A lower bound from overlapping impurity models for a 12-site piece of the triangular lattice in the Hubbard model

The sites, with one orbital each, lie on a triangular grid:

   1   2
 3   4   5   6
   7   8   9  10  11
                12

The 21 nearest-neighbour bonds are 1–2, 3–4–5–6, 7–8–9–10–11–12, 1–3, 1–4, 2–4, 2–5, 3–7, 4–7, 4–8, 5–8, 5–9, 6–9, 6–10 and 10–12. The Hamiltonian is H = −t Σ hᵢⱼ + U Σ nᵢ↑nᵢ↓, where hᵢⱼ = Σσ (c†ᵢσ cⱼσ + h.c.) hops along a bond. Here t = 1 and U = 3, so energies are in units of t.

We bound E₀, the lowest energy of this finite lattice model with 12 electrons, by writing H as small impurity models plus free electrons.

Bounds are rounded outwards (lower ones down, upper ones up). Gaps and their percentages come from the printed numbers.

The one-electron levels are −3.951, −2.688, −1.634, −1.038, −0.355, 0.612, 1 (twice), 1.347, 1.514, 2.018 and 2.175, so 12 free electrons close a shell below a gap of 0.388. The best determinant found, with Sᶻ = 1, gives −9.292 and a Lanczos vector of spin 0 over 853,776 determinants gives E₀ ≤ −10.422. The difference, 1.130, serves as the correlation energy.

Let P be the spin-summed density matrix of free electrons at a temperature τ. For τ = 1, the best of seven tried for single sites, the chemical potential is 0.23 and the occupations, each rounded from its full value, are 1.97, 1.90, 1.73, 1.56, 1.29, 0.81, 0.63 (×2), 0.49, 0.44, 0.29 and 0.25. In P, site i is tied to just one other orbital, its bath fᵢ ∝ Σ Pᵢⱼcⱼ over j ≠ i. Since 3n↑n↓ = 1.5(n − 1)² + 1.5(n − 1), we take from H, for each site, the two-orbital piece 1.5(nᵢ − 1)² − vΣσ(c†ᵢσfᵢσ + h.c.) + a(nᵢ − 1) + b(Σσ f†ᵢσfᵢσ − 1), with fᵢ normalized. What remains has no interaction, and the lowest energies of all the parts add up to a lower bound, although the fᵢ overlap. A piece's lowest energy is taken over all electron numbers. Below, fᵢ is row i of 100P, rounded and without its smallest entries, for the first of the equivalent sites; v, a and b are tuned; and the slack is the piece's mean in the symmetry-averaged trial state less its bound.

sites | fᵢ ∝ | v | a | b | energy ≥ | slack
1 | 35c₂ + 35c₃ + 30c₄ − 9c₈ − 7c₇ − 5c₅ − 3c₉ + 2c₁₀ | 0.55 | −0.55 | −0.39 | −0.5869 | 0.133
2 | 35c₁ + 33c₅ + 31c₄ − 10c₇ − 7c₃ − 7c₈ − 6c₉ − 2c₆ − 2c₁₀ | 0.6 | −0.39 | −0.36 | −0.6652 | 0.139
3 | 35c₁ + 35c₇ + 30c₄ − 9c₅ − 7c₂ − 6c₈ − 3c₉ + 2c₁₀ | 0.58 | −0.48 | −0.43 | −0.6335 | 0.133
4 | 31c₂ + 30c₁ + 30c₃ + 30c₇ + 28c₈ + 27c₅ − 6c₉ − 5c₆ − 3c₁₀ | 0.84 | −0.07 | −0.79 | −1.1500 | 0.123
5 | 33c₂ + 31c₆ + 29c₈ + 29c₉ + 27c₄ − 9c₃ − 7c₇ − 5c₁ − 5c₁₀ − 3c₁₁ − 3c₁₂ | 0.6 | −0.27 | −0.48 | −0.6699 | 0.145
6 | 34c₉ + 33c₁₀ + 31c₅ − 7c₈ − 5c₄ − 5c₁₁ − 5c₁₂ − 4c₇ − 2c₂ | 0.58 | −0.56 | −0.42 | −0.6338 | 0.115
7 | 35c₃ + 34c₈ + 30c₄ − 10c₂ − 7c₁ − 7c₅ − 4c₆ − 3c₉ | 0.57 | −0.43 | −0.42 | −0.6146 | 0.139
8 | 34c₇ + 32c₉ + 29c₅ + 28c₄ − 9c₁ − 7c₂ − 7c₆ − 6c₃ − 5c₁₀ | 0.59 | −0.51 | −0.44 | −0.6520 | 0.118
9 | 34c₆ + 32c₈ + 32c₁₀ + 29c₅ − 6c₂ − 6c₄ − 4c₁₁ − 4c₁₂ − 3c₁ − 3c₃ − 3c₇ | 0.69 | −0.5 | −0.56 | −0.8214 | 0.105
10 | 36c₁₁ + 36c₁₂ + 33c₆ + 32c₉ − 5c₅ − 5c₈ − 3c₄ + 2c₁ − 2c₂ + 2c₃ | 0.75 | −0.36 | −0.67 | −0.9404 | 0.150
11, 12 | 40c₁₂ + 36c₁₀ − 5c₆ − 4c₉ − 3c₅ | 0.52 | −0.39 | −0.37 | −0.5345 | 0.112

The 12 pieces add up to at least −8.4367. H's one-body matrix less theirs has eigenvalues e = −0.3716, 0.5798, 0.7291, 0.7807, 0.8184, 0.8222, 0.8245, 0.8252, 0.9699, 1.2101, 1.6158 and 1.7959, and the remainder is Σ e(n − 1) over those orbitals. With 12 electrons Σ e(n − 1) is at least −3.883, so E₀ ≥ −3.883 − 8.4367 = −12.3197. The 12 pieces' slacks add up to 1.524, which is 80% of the 1.8977 between this and the upper bound. The pieces take so much hopping that the gap at the Fermi level shrinks from 0.388 to almost nothing in the remainder.

With P unrounded, τ sets how far the baths reach. A piece can also be a bond with its baths (orthogonalized to it and each other), any one-body terms and tuned shares of U. Each bound is found and verified in about 0.2 s for sites and 2.7 s for bonds, and gaps are shares of the correlation energy.

τ | neighbours' share of Σ Pᵢⱼ², i ≠ j | E₀ ≥ from 12 sites | gap | E₀ ≥ from 21 bonds | gap
0.1 | 79% | −13.372 | 261% | −11.638 | 108%
0.2 | 82% | −12.965 | 225% | −11.686 | 112%
0.3 | 84% | −12.848 | 215% | −11.684 | 112%
0.5 | 89% | −12.607 | 193% | −11.630 | 107%
0.7 | 93% | −12.355 | 171% | −11.579 | 102%
1 | 96% | −12.270 | 164% | −11.561 | 101%
2 | 99% | −12.315 | 168% | −11.675 | 111%

Without baths, the bounds and gaps are −17.517 (628%) for sites, −16.455 (534%) for bonds and −13.716 (292%) for triples. At best, −11.561 ≤ E₀ ≤ −10.422. At other U, the best of those temperatures give:

U | best determinant | E₀ ≤ | τ | E₀ ≥ from sites | gap | τ | E₀ ≥ from bonds | gap
0.5 | −16.5561 | −16.5986 | 0.1 | −16.7705 | 404% | 0.1 | −16.6712 | 171%
1 | −15.008 | −15.179 | 0.5 | −15.695 | 302% | 0.1 | −15.388 | 122%
2 | −11.990 | −12.612 | 1 | −13.799 | 191% | 0.1 | −13.253 | 103%
4 | −7.124 | −8.647 | 2 | −11.059 | 158% | 1 | −10.153 | 99%
8 | −3.698 | −4.828 | 2 | −7.832 | 266% | 2 | −6.446 | 143%